The equation of state of the depleted Kondo model on the Lieb lattice

Spin-½ electrons move on an infinite two-dimensional lattice with sites A, B and C in each cell. Each site i of kind A also has a localized spin ½, labelled i′. Each cell's bonds, with the far end's cell offset in brackets, are A–B, A–C, B–A(1,0), C–A(0,1). Coordination numbers are 4 for A, and 2 for B and C.

  H = −Σ_bonds t T_ij + Σ_sites J_K S_i·S_i′,

with T_ij = Σ_σ (c†_iσ c_jσ + h.c.), n_i = n_i↑ + n_i↓ and S_i the spin at i. Here t = 1; J_K = 4 on A; J_K = 0 on B and C. Let e(n) be the ground-state energy per site at n electrons per site. What do bounds on it prove about the chemical potential, the charge gap at n = 2/3 and phase separation?

Bounds are rounded outwards (lower ones down, upper ones up), the lines' intercepts down and trial values Φ up. Percentages come from the printed numbers.

Lower bounds come from Anderson's argument. In a symmetry-averaged state equivalent terms have equal means, so one cell of H − μ Σ n_i has the same mean as any cluster operator h with the same total coefficient for each type of term. That mean is at least the lowest level of h over all particle numbers. The equivalent sites are B ~ C. The coefficients are optimized on the sites A00 B00 C00, and then on B01 C10 A11 B11 C11, in 0.1 s a point. Sites are named by position, so B10 is site B of cell (1,0). Upper bounds are from mean-field states or strips in matrix-product states of bond dimension up to 64. The gap between the two is given relative to the energy that the upper bound gains over uncorrelated sites, filled at random so as to minimize just the on-site terms.

At n = 2/3, with sites numbered from 1 as listed, the coefficients on three sites, at μ = 0, round to
  h = −4(T_12 + T_13)/2 + 4 S_1·S_1′.
With 0, 1, 2, … electrons the lowest levels are about 0.00, −4.70, −6.040, −6.040, −6.040, −4.70, 0.00. The proved minimum gives e ≥ −6.0403/3 ≥ −2.014.

The table's other lower bounds, including all those on 5 sites, come from separate certificates that are not shown. Unless stated otherwise, what follows uses the better lower bound in each row. Each certificate holds at every density, as a line of slope μ below e(n).
n | lower bound, 3 sites | lower bound, 5 sites | upper bound | uncorrelated sites | gap | the better bound's line
1/3 | −1.568 | −1.372 | −1.298 | −1.000 | 25% | −1.025 − 1.043n
2/3 | −2.014 | −1.539 | −1.449 | −1.000 | 20% | −1.539
1 | −2.014 | −1.539 | −1.451 | −1.000 | 20% | −1.539
4/3 | −2.014 | −1.539 | −1.449 | −1.000 | 20% | −1.539
5/3 | −1.568 | −1.372 | −1.298 | −1.000 | 25% | −3.111 + 1.043n
Exactly, e(0) = 0 and e(2) = 0.

Since e is convex, its slopes on either side of n lie between those of any chords to a lower and a higher density. The best chords give:
  n = 1/3: μ ≥ (−1.372 − 0)/(1/3) ≥ −4.12 and μ ≤ (−1.449 + 1.372)/(1/3) ≤ −0.23
  n = 2/3: μ ≥ (−1.539 + 1.298)/(1/3) ≥ −0.73 and μ ≤ (−1.449 + 1.539)/(2/3) ≤ 0.14
  n = 1: μ ≥ (−1.539 + 1.449)/(1/3) ≥ −0.27 and μ ≤ (−1.449 + 1.539)/(1/3) ≤ 0.27
  n = 4/3: μ ≥ (−1.539 + 1.449)/(2/3) ≥ −0.14 and μ ≤ (−1.298 + 1.539)/(1/3) ≤ 0.73
  n = 5/3: μ ≥ (−1.372 + 1.449)/(1/3) ≥ 0.23 and μ ≤ (0 + 1.372)/(1/3) ≤ 4.12
The charge gap at n = 2/3, the jump of the slope, is at most 0.14 + 0.73 = 0.87. Chords cannot show that it is positive.

If two densities coexist, e is linear between them. That rules out these pairs, and any that enclose them:
  0 and 2/3: mixed with weights 1/2 and 1/2, they have energy at least −0.770, but e(1/3) ≤ −1.298;
  1/3 and 4/3: mixed with weights 2/3 and 1/3, they have energy at least −1.428, but e(2/3) ≤ −1.449;
  2/3 and 5/3: mixed with weights 1/3 and 2/3, they have energy at least −1.428, but e(4/3) ≤ −1.449;
  4/3 and 2: mixed with weights 1/2 and 1/2, they have energy at least −0.770, but e(5/3) ≤ −1.298.

At a given μ the density minimizes e − μn. A line a + sn and a trial value Φ of e − μn then require a + (s − μ)n ≤ Φ.
  At μ = −0.6 the state with n = 1/3 reaches −1.098, so n ≥ (−1.098 + 1.025)/(−1.043 + 0.6) ≥ 0.16 and n ≤ (−1.098 + 1.539)/(0 + 0.6) ≤ 0.74.
  At μ = −0.2 the state with n = 2/3 reaches −1.315, so n ≥ (−1.315 + 1.025)/(−1.043 + 0.2) ≥ 0.34 and n ≤ (−1.315 + 1.539)/(0 + 0.2) ≤ 1.12.
  At μ = 0.2 the state with n = 4/3 reaches −1.715, so n ≥ (−1.715 + 1.539)/(0 − 0.2) ≥ 0.88 and n ≤ (−1.715 + 3.111)/(1.043 − 0.2) ≤ 1.66.
  At μ = 0.6 the state with n = 5/3 reaches −2.298, so n ≥ (−2.298 + 1.539)/(0 − 0.6) ≥ 1.26 and n ≤ (−2.298 + 3.111)/(1.043 − 0.6) ≤ 1.84.